Counting the levels of a Coulomb potential with core polarization

In the continuum in three dimensions, H = −½∇² + V(r) in atomic units, with V(r) = −1/r − 3/(r² + 4)². For E = −0.006, −0.01 and −0.024, limit the number N(ℓ) of levels below E with angular momentum ℓ, and the total Σ(2ℓ + 1)N(ℓ).

Limits and their constants are rounded outwards to the digits shown (lower ones down, upper ones up), before being turned into whole counts. The tables' limits and the percentages come from the printed numbers.

In t = ln r, N(ℓ) counts the levels of −d²/dt² − q below −λ², where λ = ℓ + ½ and q = r²(E − V)/0.5. At E = −0.006, q = 2r − 0.012r² + 6r²/(4 + r²)², which peaks at r ≈ 83 and vanishes at 167. As q ≤ 83.34 ≤ 9.5², only ℓ ≤ 8 can count (Hardy). Each nodal interval needs its own share of ∫q₊^p dt, where q₊ = max(q, 0) (Bargmann for p = 1, otherwise Glaser–Martin–Grosse–Thirring):
∫q₊ dt ≈ 167.42, times 1/2, gives N ≤ 83.71/λ
∫q₊² dt ≈ 9268.2, times 3/16, gives N ≤ 1738/λ³
∫q₊⁴ dt ≈ 4.4099×10⁷, times 945/8192, gives N ≤ 5088000/λ⁷
∫√q₊ dt ≈ 28.884, times 2/π, gives N ≤ 18.39, as V is monotonic (Calogero–Cohn)
Solvable wells in t, with y ∝ r^b, give both limits. Morse's c + A(2y − y²) has ⌈(√A − √(λ² − c))/|b| − ½⌉ levels. A negative count means none. Interval arithmetic proves:
(a) Aimed at ℓ = 0, y = r/83 allows q ≥ 83(2y − y²), so N ≥ ⌈8.610 − λ⌉.
(b) Aimed at ℓ = 6, y = r/83 allows q ≤ 2.4 + 81(2y − y²), so N ≤ ⌈8.500 − √(λ² − 2.4)⌉ for λ² > 2.4.
(c) Aimed at ℓ = 0, y = r/90 allows q ≤ 0.15 + 96(2y − y²), so N ≤ ⌈9.298 − √(λ² − 0.15)⌉.
The table has the three integral limits that depend on λ, which are to be rounded down, and the lettered ones, which are to be rounded up. Then come the range that all the limits prove, Calogero and Cohn's included, and the true N from a validated node count.
ℓ | p=1 | p=2 | p=4 | (a) | (b) | (c) | proved | N
0 | 167.5 | 14000 | 652000000 | 8.11 | none | 8.99 | 9 | 9
1 | 55.9 | 515 | 298000 | 7.11 | none | 7.85 | 8 | 8
2 | 33.5 | 112 | 8340 | 6.11 | 6.54 | 6.83 | 7 | 7
3 | 23.92 | 40.6 | 791 | 5.11 | 5.37 | 5.82 | 6 | 6
4 | 18.7 | 19.1 | 137 | 4.11 | 4.28 | 4.82 | 5 | 5
5 | 15.3 | 10.5 | 33.5 | 3.11 | 3.23 | 3.82 | 4 | 4
6 | 12.9 | 6.33 | 10.4 | 2.11 | 2.19 | 2.81 | 3 | 3
7 | 11.2 | 4.12 | 3.82 | 1.11 | 1.17 | 1.81 | 2 | 2
8 | 9.85 | 2.84 | 1.59 | 0.11 | 0.15 | 0.81 | 1 | 1
The total is exactly 9 + 24 + 35 + 42 + 45 + 44 + 39 + 30 + 17 = 285. For ℓ ≤ 8, Bargmann alone allows 1459, and all the integrals 700. Numerically, as λ rises from ½, N drops at λ ≈ 0.71, 1.70, 2.65, 3.64, 4.63, 5.63, 6.63, 7.63 and 8.63. These have Σλ ≈ 41.85 and Σλ³ ≈ 1728, which are 50% and 99% of their Lieb–Thirring limits, 83.71 and 1738.

At E = −0.01, q = 2r − 0.02r² + 6r²/(4 + r²)², which peaks at r ≈ 50 and vanishes at 100. As q ≤ 50.01 ≤ 7.5², only ℓ ≤ 6 can count. The integrals are about 100.75, 3341.9, 5718400 and 22.421, so N ≤ 50.38/λ, 626.7/λ³, 659700/λ⁷ and 14.28.
(a) Aimed at ℓ = 0, y = r/50 allows q ≥ 50(2y − y²), so N ≥ ⌈6.571 − λ⌉.
(b) Aimed at ℓ = 4, y = r/50 allows q ≤ 0.38 + 50(2y − y²), so N ≤ ⌈6.572 − √(λ² − 0.38)⌉ for λ² > 0.38.
(c) Aimed at ℓ = 0, y = r/54 allows q ≤ 0.13 + 58(2y − y²), so N ≤ ⌈7.116 − √(λ² − 0.13)⌉.
ℓ | p=1 | p=2 | p=4 | (a) | (b) | (c) | proved | N
0 | 100.8 | 5020 | 84500000 | 6.07 | none | 6.77 | 7 | 7
1 | 33.6 | 186 | 38700 | 5.07 | 5.21 | 5.66 | 6 | 6
2 | 20.2 | 40.2 | 1090 | 4.07 | 4.15 | 4.65 | 5 | 5
3 | 14.4 | 14.7 | 103 | 3.07 | 3.13 | 3.64 | 4 | 4
4 | 11.2 | 6.88 | 17.7 | 2.07 | 2.12 | 2.64 | 3 | 3
5 | 9.16 | 3.77 | 4.34 | 1.07 | 1.11 | 1.63 | 2 | 2
6 | 7.76 | 2.29 | 1.35 | 0.07 | 0.11 | 0.63 | 1 | 1
The total is exactly 7 + 18 + 25 + 28 + 27 + 22 + 13 = 140.

At E = −0.024, q = 2r − 0.048r² + 6r²/(4 + r²)², which peaks at r ≈ 21 and vanishes at 41.7. As q ≤ 20.85 ≤ 5.5², only ℓ ≤ 4 can count. The integrals are about 42.415, 586.28, 173620 and 14.549, so N ≤ 21.21/λ, 110.0/λ³, 20030/λ⁷ and 9.27.
(a) Aimed at ℓ = 3, y = r/21 allows q ≥ −1.2 + 22(2y − y²), so N ≥ ⌈4.190 − √(λ² + 1.2)⌉.
(b) Aimed at ℓ = 0, y = r/19 allows q ≥ 19(2y − y²), so N ≥ ⌈3.858 − λ⌉.
(c) Aimed at ℓ = 3, y = r/21 allows q ≤ 0.88 + 20(2y − y²), so N ≤ ⌈3.973 − √(λ² − 0.88)⌉ for λ² > 0.88.
(d) Aimed at ℓ = 0, y = r/23 allows q ≤ 0.09 + 25(2y − y²), so N ≤ ⌈4.500 − √(λ² − 0.09)⌉.
ℓ | p=1 | p=2 | p=4 | (a) | (b) | (c) | (d) | proved | N
0 | 42.5 | 880 | 2570000 | 2.98 | 3.35 | none | 4.10 | 4–5 | 4
1 | 14.2 | 32.6 | 1180 | 2.33 | 2.35 | 2.81 | 3.04 | 3 | 3
2 | 8.49 | 7.04 | 32.9 | 1.46 | 1.35 | 1.66 | 2.02 | 2 | 2
3 | 6.06 | 2.57 | 3.12 | 0.52 | 0.35 | 0.61 | 1.02 | 1 | 1
4 | 4.72 | 1.21 | 0.54 | −0.45 | −0.65 | −0.42 | 0.02 | 0 | 0
The total, 30, is bracketed by 4 + 9 + 10 + 7 = 30 and 5 + 9 + 10 + 7 = 31.